The Hartree–Fock weight in methyl nitrite, from energy moments

Methyl nitrite, CH₃NO₂, has the SMILES CON=O, whose order numbers its heavy atoms. The conformer taken has these (x, y, z) in Å and their images under x → −x: C1 (0, 0, −0.85), O2 (0, −0.63, 0.44), N3 (0, 0.37, 1.45), O4 (0, −0.13, 2.52), H on C1 (0.90, 0.61, −0.99), H on C1 (0, −0.82, −1.57). Ĥ is the Coulomb Hamiltonian of 8 electrons (24 more are frozen) in 8 orbitals: 11a′² 12a′² 3a″² 13a′² of Hartree–Fock (RHF) in cc-pVDZ, and the span of their 4 most occupied MP2 natural virtuals. Its rounded integrals define a finite-basis problem, not the continuum one. Energies are in mEh, with totals counted from E(RHF) = −243.681 Eh. The Fock levels are 11a′ −594 (34% on C1), 12a′ −561 (32% on O2), 3a″ −473 (58% on O2), 13a′ −441 (42% on O4), 4a″ 469, 14a′ 522 (54% on N3), 15a′ 635 (50% on H) and 16a′ 811. Percentages are uncertified weights of orbitals on atoms (all H together) and, below, of vectors in excitations i → a of the RHF determinant (only the largest are listed).

ψ is the lowest of 924 ¹A′ states (in Cs), with energy E₀. Bound w = |⟨Φ|ψ⟩|², for the RHF determinant Φ, from its Lanczos coefficients a_k (diagonal) and b_k, which encode its energy moments, and a sharp floor under the second level. Bounds are rounded outwards. Widths are taken from the printed bounds; other table entries, intermediate steps and diagnostics use unrounded values.

As exceptions, (V/D)², the share of the variance and the share of the slack come from the printed numbers.

The second ¹A′ level (55% 13a′ → 14a′), rounded down, is β = 511. A verified Cholesky factorization of Ĥ − β plus a rank-one term proves that only ψ lies below it (this step needs the whole matrix, and is not timed below). So w is Φ's whole weight below 511. These are the heaviest excitations in ψ, each with the norm V and mean energy D of its part of ĤΦ, and the first-order weight (V/D)² (all uncertified):
excitation | coupling V | energy D | (V/D)² | weight in ψ
3a″ 13a′ → 4a″ 14a′ | 143 | 1407 | 0.010 | 0.0071
13a′² → 14a′² | 103 | 1309 | 0.0062 | 0.0047
3a″² → 4a″² | 98 | 1368 | 0.0051 | 0.0032
11a′² → 15a′² | 78 | 1888 | 0.0017 | 0.0019
12a′ 3a″ → 4a″ 16a′ | 95 | 1785 | 0.0028 | 0.0018

Their V² make up 54% of the variance, b₁² = 322.86². With a₁ = 0, Cantelli's inequality gives w ≥ 511²/(511² + 322.86²) ≈ 0.714. Next, a₂ = 1978.10, so the Ritz values are 989.05 ∓ √(989.05² + 322.86²) = −51.36 and 2029.46. As E₀ is below the first, averaging (Ĥ − 2029.46)² in Φ gives w ≤ (322.86² + 2029.46²)/2080.82² ≈ 0.976 (Gauss). For the other side, the pivots of the Lanczos matrix minus β start from d₁ = −511, with d₂ = 1978.10 − 511 + 322.86²/511 = 1671.1. Closing the chain with a* = β + b₂²/d₂ = 511 + 622.63²/1671.1 = 743.0 makes β an eigenvalue, with the levels −66.6, 511 and 2276.7 (Gauss–Radau) and the lowest eigenvector (1, −0.2062, 0.1586). No spectrum with these moments has less weight below β (Chebyshev–Markov–Stieltjes), so w ≥ 1/(1 + 0.2062² + 0.1586²) ≈ 0.936.

Repeating this for 8 steps (4 ms to find a_k and b_k), the lowest levels also enclose E₀ (Lehmann, Ritz). The last column uses the uncertified w = 0.96793:
k | a_k | b_k | d_k | a* | E₀ ≥ | E₀ ≤ | w ≥ | w ≤ | width/(1 − w)
1 | 0 | 323 | −511 | 307 | −204.0 | 0 | 0.714 | 1 | 8.9
2 | 1978 | 623 | 1671 | 743 | −66.6 | −51.3 | 0.936 | 0.976 | 1.2
3 | 3146 | 1246 | 2403 | 1157 | −56.9 | −54.5 | 0.9636 | 0.9713 | 0.24
4 | 2775 | 1577 | 1618 | 2048 | −55.97 | −55.23 | 0.9667 | 0.9698 | 0.097
5 | 3625 | 1595 | 1577 | 2125 | −55.76 | −55.52 | 0.9676 | 0.9689 | 0.041
6 | 3565 | 2069 | 1440 | 3484 | −55.722 | −55.631 | 0.96783 | 0.96837 | 0.017
7 | 4427 | 1248 | 943 | 2163 | −55.712 | −55.691 | 0.96789 | 0.96803 | 0.0044
8 | 3570 | 1508 | 1407 | 2127 | −55.7076 | −55.7021 | 0.967914 | 0.967958 | 0.0014

At k = 3, 56% of the slack is in the lower bound, whose spectrum puts 0.011 at 511. The true second level has 0.0030, and the heaviest excited levels have 0.0030 at 512 (55% 13a′ → 14a′), 0.0020 at 1686 (15% 11a′ 3a″ → 4a″ 15a′) and 0.0017 at 2088 (8.2% 11a′ 12a′ → 16a′²), uncertified. Lowering β to 228 or 58 would leave w ≥ 0.947 or 0.859. Knowing E₀ = −55.71 would give Eckart's w ≥ 511/566.71 ≈ 0.901, and Gordon's w ≤ 1/(1 + (55.71/322.86)²) ≈ 0.972, and then [0.9638, 0.9692] at k = 2, [0.96737, 0.96837] at k = 3 and [0.96779, 0.96808] at k = 4.